Proving the ground-state spin of a linear trimer of face-sharing t₂g ions with two electrons as the crystal field varies

The cluster has nine orbitals and two electrons, with model parameters in eV:
- ions A and C: orbitals a, e and e′ at ε = 0; U = 2.5, J = 0.5
- ion B: orbitals a, e and e′ at ε = −1; U = 2.5, J = 0.5
Each atom has Σ εᵢnᵢ + U Σ nᵢ↑nᵢ↓, plus Kanamori's (U − 5J/2)nᵢnⱼ − 2J Sᵢ·Sⱼ + J(c†ᵢ↑c†ᵢ↓cⱼ↓cⱼ↑ + h.c.) for each pair of its orbitals. The hopping −t Σσ (c†ᵢσ cⱼσ + h.c.) has t = 1 for A(a)–B(a) and B(a)–C(a); t = −0.25 for A(e)–B(e), A(e′)–B(e′), B(e)–C(e) and B(e′)–C(e′).

Let H(λ) be this Hamiltonian with λ eV added to the levels of A(a), B(a) and C(a). E(S) is the finite model's lowest energy with two electrons and total spin S. Which spin is lowest at each point of 0 ≤ λ ≤ 1.5?

Lower bounds are rounded down, intervals where the spin is proved are rounded inwards, and those that contain a crossing outwards. Percentages come from the printed intervals.

Values on a grid prove nothing in between, but each E is a minimum of functions linear in λ, and so is concave. It therefore lies above the chord through any two lower bounds, between their points, and below the straight line ⟨H(λ)⟩ of any one trial state, whose slope is that state's occupation of the raised orbitals. The lower bounds below come from verified Cholesky factorizations (the numbers of multiplets are 45 for S = 0 and 36 for S = 1; 0.04 s in all), and the lines from the lowest state at each point, rounded upwards.

λ | E(0) ≥ | line above E(0) | E(1) ≥ | line above E(1)
0 | −3.1370 | −3.1369 + 1.9851λ | −2.5830 | −2.5829 + 1.0001λ
0.6 | −1.9520 | −3.1242 + 1.9538λ | −1.9830 | −2.5829 + 1.0001λ
1 | −1.3215 | −1.3214 + 0.0001λ | −1.5830 | −2.5829 + 1.0001λ
1.5 | −1.3215 | −1.3214 + 0.0001λ | −1.5683 | −1.5682 + 0.0001λ

The lines above E(1) from λ = 1 and 1.5 meet at λ ≈ 1.0147, at a height of −1.5681. The rival chord, under E(0), is at −1.3215 there and clears both ends too, so S = 1 on that whole interval. Between λ = 0 and 0.6, the chord under E(1) minus the line −3.1369 + 1.9851λ above E(0) goes from 0.5539 to −0.03716, which gives S = 0 from 0 up to 0.562. Between λ = 0.6 and 0, the chord under E(0) minus the line −2.5829 + 1.0001λ above E(1) goes from 0.03084 to −0.5541, which gives S = 1 from 0.6 down to 0.5684. The points were chosen one at a time, each near the middle of a long stretch that was still open. Using every interval's chords and the lines from its two ends, they decide this much:

point added | proved | share of the range left open
0 and 1.5 | S = 0 on (0, 0.42); S = 1 on (1.3, 1.5) | 59%
1 | S = 0 on (0, 0.56); S = 1 on (0.68, 1.5) | 8.0%
0.6 | S = 0 on (0, 0.5674); S = 1 on (0.5684, 1.5) | 0.067%

The singlet and the triplet cross somewhere in 0.5674 ≤ λ ≤ 0.5684. At λ = 0.6 their lines' slopes are 1.9538 and 1.0001, so raising λ favours the triplet.